A lower bound from overlapping impurity models for an 11-site piece of the triangular lattice in the attractive Hubbard model

The sites, with one orbital each, lie on a triangular grid:

 1   2           3
       4   5   6   7
     8   9  10
          11

The 16 nearest-neighbour bonds are 1–2, 4–5–6–7, 8–9–10–11, 2–4, 3–6, 3–7, 4–8, 4–9, 5–9, 5–10, 6–10 and 9–11. The Hamiltonian is H = −t Σ hᵢⱼ + U Σ nᵢ↑nᵢ↓, where hᵢⱼ = Σσ (c†ᵢσ cⱼσ + h.c.) hops along a bond. Here t = −1 and U = −2, so energies are in units of |t|.

We bound E₀, the lowest energy of this finite lattice model with 12 electrons, by writing H as small impurity models plus free electrons.

Bounds are rounded outwards (lower ones down, upper ones up, after a tiny safety margin that can shift even round values). Gaps and their percentages come from the printed numbers.

The one-electron levels are −2.051, −1.873, −1.541, −1 (twice), −0.600, 0.296, 0.738, 1.380, 2.100 and 3.550, so 12 free electrons close a shell below a gap of 0.896. The best determinant found gives −22.850 and a Lanczos vector of spin 0 over 213,444 determinants gives E₀ ≤ −23.500. The difference, 0.650, serves as the correlation energy.

Let P be the spin-summed density matrix of free electrons at a temperature τ. For τ = 0.5, the best of seven tried for single sites, the chemical potential is −0.03 and the occupations, each rounded from its full value, are 1.97, 1.95, 1.91, 1.75 (×2), 1.51, 0.68, 0.35, 0.11, 0.03 and under 0.01. In P, site i is tied to just one other orbital, its bath fᵢ ∝ Σ Pᵢⱼcⱼ over j ≠ i. Since −2n↑n↓ = −(n − 1)² − (n − 1), we take from H, for each site, the two-orbital piece −(nᵢ − 1)² − vΣσ(c†ᵢσfᵢσ + h.c.) + a(nᵢ − 1) + b(Σσ f†ᵢσfᵢσ − 1), with fᵢ normalized. What remains has no interaction, and the lowest energies of all the parts add up to a lower bound, although the fᵢ overlap. A piece's lowest energy is taken over all electron numbers. Below, fᵢ is row i of 100P, rounded and without its smallest entries, for the first of the equivalent sites; v, a and b are tuned; and the slack is the piece's mean in the symmetry-averaged trial state less its bound.

sites | fᵢ ∝ | v | a | b | energy ≥ | slack
1 | −68c₂ + 10c₈ + 7c₉ + 6c₅ − 5c₁₁ − 4c₁₀ | 0.36 | 0.19 | 0.19 | −1.3801 | 0.037
2 | −68c₁ − 45c₄ + 7c₁₀ + 6c₉ + 5c₈ + 3c₁₁ | 0.53 | 0.06 | 0.06 | −1.6721 | 0.044
3, 7 | −61c₇ − 47c₆ + 8c₅ + 7c₁₀ − 6c₈ + 5c₉ | 0.51 | −0.01 | 0.08 | −1.6451 | 0.042
4 | −49c₈ − 45c₂ − 38c₉ − 37c₅ + 17c₁₁ + 14c₁₀ + 5c₆ | 0.56 | 0 | 0.06 | −1.7301 | 0.078
5 | −42c₆ − 41c₁₀ − 37c₄ − 28c₉ + 15c₁₁ + 8c₃ + 8c₇ + 7c₈ + 6c₁ | 0.4 | −0.08 | −0.07 | −1.4436 | 0.110
6 | −47c₃ − 47c₇ − 42c₅ − 38c₁₀ + 13c₈ + 10c₁₁ + 6c₉ + 5c₄ | 0.75 | 0.11 | 0.28 | −2.0986 | 0.059
8 | −49c₄ − 45c₉ + 17c₁₀ + 13c₆ + 10c₁ + 7c₅ − 6c₃ − 6c₇ + 5c₂ + 4c₁₁ | 0.34 | 0.17 | 0.14 | −1.3462 | 0.081
9 | −46c₁₁ − 45c₈ − 38c₄ − 35c₁₀ − 28c₅ + 7c₁ + 6c₂ + 6c₆ + 5c₃ + 5c₇ | 0.57 | −0.21 | −0.05 | −1.7683 | 0.057
10 | −51c₁₁ − 41c₅ − 38c₆ − 35c₉ + 17c₈ + 14c₄ + 7c₂ + 7c₃ + 7c₇ − 4c₁ | 0.59 | −0.24 | −0.09 | −1.8012 | 0.058
11 | −51c₁₀ − 46c₉ + 17c₄ + 15c₅ + 10c₆ − 5c₁ + 4c₈ + 3c₂ | 0.44 | 0.18 | 0.12 | −1.5174 | 0.059

The 11 pieces add up to at least −18.0478. H's one-body matrix less theirs has eigenvalues e = −1.0773, −0.7784, −0.5402, −0.2454, −0.2444, −0.2424, −0.2393, −0.2385, 0.0732, 0.3843 and 2.1883, and the remainder is Σ e(n − 1) over those orbitals, plus (U/2)(12 − 11) = −1. With 12 electrons Σ e(n − 1) is at least −5.297, so E₀ ≥ −1 − 5.297 − 18.0478 = −24.3448. The 11 pieces' slacks add up to 0.667, which is 79% of the 0.8448 between this and the upper bound. The pieces take so much hopping that the gap at the Fermi level shrinks from 0.896 to almost nothing in the remainder.

With P unrounded, τ sets how far the baths reach. A piece can also be a bond with its baths (orthogonalized to it and each other), any one-body terms and tuned shares of U. Each bound is found and verified in about 0.3 s for sites and 1.4 s for bonds, and gaps are shares of the correlation energy.

τ | neighbours' share of Σ Pᵢⱼ², i ≠ j | E₀ ≥ from 11 sites | gap | E₀ ≥ from 16 bonds | gap
0.1 | 85% | −24.424 | 142% | −23.788 | 44%
0.2 | 87% | −24.362 | 133% | −23.785 | 44%
0.3 | 90% | −24.317 | 126% | −23.794 | 45%
0.5 | 94% | −24.309 | 124% | −23.826 | 50%
0.7 | 96% | −24.376 | 135% | −23.846 | 53%
1 | 98% | −24.479 | 151% | −23.870 | 57%
2 | 99.9% | −24.654 | 178% | −23.941 | 68%

Without baths, the bounds and gaps are −28.131 (712%) for sites, −26.472 (457%) for bonds, −25.168 (257%) for triples and −24.548 (161%) for connected sets of four. At best, −23.785 ≤ E₀ ≤ −23.500. At other U, the best of those temperatures give:

U | best determinant | E₀ ≤ | τ | E₀ ≥ from sites | gap | τ | E₀ ≥ from bonds | gap
−0.5 | −17.7894 | −17.8331 | 0.1 | −17.8999 | 153% | 0.1 | −17.8529 | 45%
−1 | −19.455 | −19.629 | 0.1 | −19.889 | 149% | 0.1 | −19.706 | 44%
−4 | −30.719 | −32.285 | 1 | −33.902 | 103% | 1 | −32.939 | 42%
−8 | −51.319 | −52.846 | 2 | −54.801 | 128% | 2 | −53.529 | 45%